Three-spin clusters in a Heisenberg magnet on a tree of eight sites

Site i has spin sᵢ and spin vector Sᵢ (ħ = 1). Enclose the lowest eigenvalue E₀ of
  (a) H = 2S₁·S₂ + 2S₂·S₃ + 2S₂·S₄ + 3S₄·S₅ + 4S₅·S₆ + 2S₅·S₇ + 2S₇·S₈, with all spins 1/2
  (b) H = 4S₁·S₂ + 4S₂·S₃ + 3S₂·S₄ + 3S₄·S₅ + 3S₅·S₆ + 3S₅·S₇ + 3S₇·S₈, with all spins 1/2

Bounds are rounded outwards (lower ones down, upper ones up). Percentages come from the rounded numbers as printed.

(a) Giving each term its own lowest eigenvalue, E₀ ≥ −51/4. On the doublets of three spins ½, the swaps 2Sᵢ·Sⱼ + ½ act as reflections in mirrors 60° apart. So a cluster with couplings u, v, w has the levels −(u + v + w)/4 ± R/2, with R² = u² + v² + w² − uv − uw − vw, and a quartet at (u + v + w)/4. Split H into these parts:
  S₁·S₂ + S₂·S₃ has R² = 1 + 1 − 1 = 1, minimum −1
  S₁·S₂ + S₂·S₄ has R² = 1, minimum −1
  S₂·S₃ + S₂·S₄ has R² = 1, minimum −1
  3S₄·S₅ + (10/3)S₅·S₆ has R² = 9 + 100/9 − 10 = 91/9, minimum −19/12 − √91/6
  (2/3)S₅·S₆ + (1/2)S₅·S₇ has R² = 4/9 + 1/4 − 1/3 = 13/36, minimum −7/24 − √13/12
  (3/2)S₅·S₇ + 2S₇·S₈ has R² = 9/4 + 4 − 3 = 13/4, minimum −7/8 − √13/4
The shared terms add up: 1 + 1 = 2 for S₁·S₂, S₂·S₃, S₂·S₄; 10/3 + 2/3 = 4 for S₅·S₆; 1/2 + 3/2 = 2 for S₅·S₇. So E₀ ≥ −23/4 − √13/3 − √91/6 ≥ −8.5418.

For an upper bound, take the state with
  S₁ + S₃ (spin 1) and S₂ coupled to spin 1/2 up, with scalar product −1 and ⟨S₁ᶻ⟩ = ⟨S₃ᶻ⟩ = 1/3, ⟨S₂ᶻ⟩ = −1/6
  S₄ + S₆ (spin 1) and S₅ coupled to spin 1/2 up, with scalar product −1 and ⟨S₄ᶻ⟩ = ⟨S₆ᶻ⟩ = 1/3, ⟨S₅ᶻ⟩ = −1/6
  the singlet S₇·S₈ = −3/4
In a group of sites at its largest spin p, Sᵢ acts as sᵢ/p times the group's spin, and an inner bond gives sᵢsⱼ. The moments follow from a rule: if spins p and q are coupled to total spin S with Sᶻ = S, the first has the mean z component [S(S+1) + p(p+1) − q(q+1)]/(2S + 2). A bond between separate factors of the state gives ⟨Sᵢᶻ⟩⟨Sⱼᶻ⟩. This gives ⟨H⟩ = 2·(−1/2) + 2·(−1/2) + 2·(−1/6)·(1/3) + 3·(−1/2) + 4·(−1/2) + 2·(−3/4) = −64/9 ≤ −7.1111.

Hence −8.5418 ≤ E₀ ≤ −7.1111, a gap of 20% of the trial energy's depth below the spectrum's mean (at 0). Numerically (uncertified) E₀ ≈ −7.5996, so the lower bound has 66% of the slack.

(b) Term by term, E₀ ≥ −69/4. Split H into these parts:
  (5/2)S₁·S₂ + (5/2)S₂·S₃ has R² = 25/4 + 25/4 − 25/4 = 25/4, minimum −5/2
  (3/2)S₁·S₂ + (3/2)S₂·S₄ has R² = 9/4 + 9/4 − 9/4 = 9/4, minimum −3/2
  (3/2)S₂·S₃ + (3/2)S₂·S₄ has R² = 9/4, minimum −3/2
  3S₄·S₅ + 3S₅·S₆ has R² = 9 + 9 − 9 = 9, minimum −3
  3S₅·S₇ + 3S₇·S₈ has R² = 9, minimum −3
Here 5/2 + 3/2 = 4 for S₁·S₂, S₂·S₃; 3/2 + 3/2 = 3 for S₂·S₄. So E₀ ≥ −23/2 = −11.5.

For an upper bound, take the state with
  S₁ + S₃ (spin 1) and S₂ coupled to spin 1/2 up, with scalar product −1 and ⟨S₁ᶻ⟩ = ⟨S₃ᶻ⟩ = 1/3, ⟨S₂ᶻ⟩ = −1/6
  S₄ + S₆ (spin 1) and S₅ coupled to spin 1/2 up, with scalar product −1 and ⟨S₄ᶻ⟩ = ⟨S₆ᶻ⟩ = 1/3, ⟨S₅ᶻ⟩ = −1/6
  the singlet S₇·S₈ = −3/4
This gives ⟨H⟩ = 4·(−1/2) + 4·(−1/2) + 3·(−1/6)·(1/3) + 3·(−1/2) + 3·(−1/2) + 3·(−3/4) = −113/12 ≤ −9.4166.

Hence −11.5 ≤ E₀ ≤ −9.4166, a gap of 22% of the trial energy's depth below the spectrum's mean (at 0). Numerically E₀ ≈ −10.0434, so the lower bound has 70% of the slack.